Ground-state bootstrap of an anharmonic well in a magnetic field

A spinless particle of unit mass and charge moves in ℝ³, with ħ = 1, in a uniform field B = 2 along z. H = ½(p − A)² + V, with A = ½B(−y, x, 0) and
  V = (x² − 2)² + 0.5(y − x²/4)² + 3z² + x²z².
Bound the ground energy E₀ on both sides.

Bounds, including those on trial energies, are rounded outwards (lower ones down, upper ones up). Widths, growth factors and percentages come from the printed numbers, and keep two significant digits.

Expanded,
  H = 0.5p_x² + 0.5p_y² + 0.5p_z² − xp_y + yp_x + 1.03125x⁴ + x²z² − 0.25x²y − 3.5x² + y² + 3z² + 4.
Means are averaged over the symmetries z → −z; x → −x with complex conjugation. The equations of motion are
  i[H, x] = p_x + y
  i[H, y] = p_y − x
  i[H, z] = p_z
  i[H, p_x] = p_y − 4.125x³ − 2xz² + 0.5xy + 7x
  i[H, p_y] = −p_x + 0.25x² − 2y
  i[H, p_z] = −2x²z − 6z
and stationarity gives
  O = x: ⟨p_x⟩ + ⟨y⟩ = 0
  O = p_y: −⟨p_x⟩ + 0.25⟨x²⟩ − 2⟨y⟩ = 0
  O = xy: ⟨xp_y⟩ + ⟨yp_x⟩ − ⟨x²⟩ + ⟨y²⟩ = 0
  O = xp_x: ⟨p_x²⟩ + ⟨xp_y⟩ + ⟨yp_x⟩ − 4.125⟨x⁴⟩ − 2⟨x²z²⟩ + 0.5⟨x²y⟩ + 7⟨x²⟩ = 0
  O = yp_y: ⟨p_y²⟩ − ⟨xp_y⟩ − ⟨yp_x⟩ + 0.25⟨x²y⟩ − 2⟨y²⟩ = 0
No operator lowers the ground energy, so ⟨O†[H, O]⟩ ≥ 0:
  O = x − iy: −⟨xp_y⟩ + ⟨yp_x⟩ + ⟨x²⟩ + ⟨y²⟩ + 1 ≥ 0
  O = p_x + ip_y: (−16⟨p_x²⟩ − 16⟨p_y²⟩ + 66⟨x³p_y⟩ + 32⟨xz²p_y⟩ + 4⟨x²p_x⟩ − 8⟨xyp_y⟩ − 112⟨xp_y⟩ − 32⟨yp_x⟩ + 99⟨x²⟩ + 16⟨z²⟩ − 4⟨y⟩ − 40)/16 ≥ 0
  O = p_x − ip_y: (16⟨p_x²⟩ + 16⟨p_y²⟩ − 66⟨x³p_y⟩ − 32⟨xz²p_y⟩ − 4⟨x²p_x⟩ + 8⟨xyp_y⟩ + 112⟨xp_y⟩ + 32⟨yp_x⟩ + 99⟨x²⟩ + 16⟨z²⟩ − 4⟨y⟩ − 40)/16 ≥ 0
  O = p_x − ix: (−16⟨p_x²⟩ + 16⟨xp_y⟩ − 16⟨yp_x⟩ − 66⟨x⁴⟩ − 32⟨x²z²⟩ + 8⟨x²y⟩ + 211⟨x²⟩ + 16⟨z²⟩ − 4⟨y⟩ − 48)/16 ≥ 0
  O = p_z − iz: −⟨p_z²⟩ − 2⟨x²z²⟩ + ⟨x²⟩ − 6⟨z²⟩ + 3.5 ≥ 0
Products of x and p are Weyl-ordered.

The lowest Landau level and V ≥ 0 give E₀ ≥ 1. With mixed moments, H equals 2.2 + x²z² + Σ v†Gv, where the positive pivots of G's Gaussian elimination show that it is a sum of squares:
  v = (ip_y, p_x, y, x², ix, 1), G = [0.5, 0.433, 0.675, −0.061, −0.5, 0; 0.433, 0.5, 0.5, 0, −0.464, 0; 0.675, 0.5, 1, −0.125, −0.654, 0; −0.061, 0, −0.125, 1.03125, 0.048, −2.01; −0.5, −0.464, −0.654, 0.048, 0.52, 0; 0, 0, 0, −2.01, 0, 4.159], pivots ≈ 0.50, 0.13, 0.032, 1.0, 0.012, 0.12
    v†Gv = 0.5p_x² + 0.5p_y² − xp_y + yp_x + 1.03125x⁴ − 0.25x²y − 3.5x² + y² + 3.02
  v = (ip_z, z), G = [0.5, 1.22; 1.22, 3], pivots ≈ 0.50, 0.023
    v†Gv = 0.5p_z² + 3z² − 1.22
So E₀ ≥ 2.2.

By themselves, squares O†O with O above weight 2 add nothing, since their leading terms can't cancel. They count in the rows that impose both ⟨O†O⟩ ≥ 0 and ⟨O†[H, O]⟩ ≥ 0. The weights are 1 for x and z and 2 for y and each momentum. The table has the least and greatest ⟨H⟩ that the constraints allow, for all O up to a weight, from exactly checked semidefinite duals. The width between them is relative to E₀ − min V ≈ 4.12.

constraints | free moments | lower | upper | width | seconds
squares only | 18 | 2.35 | none | — | 0.07
both, weight 2 | 10 | 2.35 | 5.30 | 0.72 | 0.1
both, weight 3 | 30 | 3.93 | 5.22 | 0.31 | 0.2
both, weight 4 | 65 | 4.1118 | 4.25 | 0.034 | 2
both, weight 5 | 139 | 4.1164 | 4.1228 | 0.0016 | 19
both, weight 6 | 239 | 4.118095 | 4.1199 | 4.4×10⁻⁴ | 190

A trial state with 24 oscillator states a mode gives E₀ ≤ 4.118114. With constraints left out at weight 4, each bound's distance from the opposite end of the best interval, [4.118095, 4.118114], grows by the factor in brackets:

restriction | lower | upper
momenta appear in no product | 3.52 (×95) | 5.25 (×8.6)
no product of two momenta | 4.078 (×6.4) | 4.61 (×3.7)
no O above weight 2 mixes variables | 3.84 (×44) | 4.80 (×5.2)
⟨O†[H, O]⟩ ≥ 0 only to weight 3, stationarity kept | 3.93 (×30) | 5.22 (×8.4)
⟨O†O⟩ only to weight 3 | 4.049 (×11) | 4.57 (×3.4)

With ⟨H⟩ at most the trial state's energy, the constraints bound other means, beside uncertified values.

mean of | certified at weight 4 | an optimum with squares only
L = xp_y − yp_x | [1.58, 1.82] | 1.63
x² + y² | [2.12, 2.26] | 2.50
y | [0.394, 0.410] | 0.50
x² − y² | [1.017, 1.034] | 1.51
(x² + y²)² | [6.26, 6.75] | not fixed

The trial states (x + iy)ᵐ exp(−(x² + y²)/4v − z²/0.72) have energies
  m = 0: 0.25/v + 4711/900 − 2.32v + 3.09375v² ≤ 5.346 at v = 0.52
  m = 1: 0.5/v + 3811/900 − 4.64v + 9.28125v² ≤ 5.112 at v = 0.41
  m = 2: 0.75/v + 2911/900 − 6.96v + 18.5625v² ≤ 5.216 at v = 0.35
At B = 0, weight 4 and a trial state put the ground energy in [3.8246, 3.8289], so the diamagnetic shift is in [0.28919, 0.29352]. Keeping the zero-field state adds B²⟨x² + y²⟩/8 ≈ 1.083, which is 270% above the shift's upper bound. In other fields, at weight 4:

B | E₀ | ⟨xp_y − yp_x⟩
1 | [3.913, 3.981] | [0.65, 0.89]
3 | [4.36, 4.58] | [2.27, 2.84]
4 | [4.68, 4.97] | [3.06, 3.86]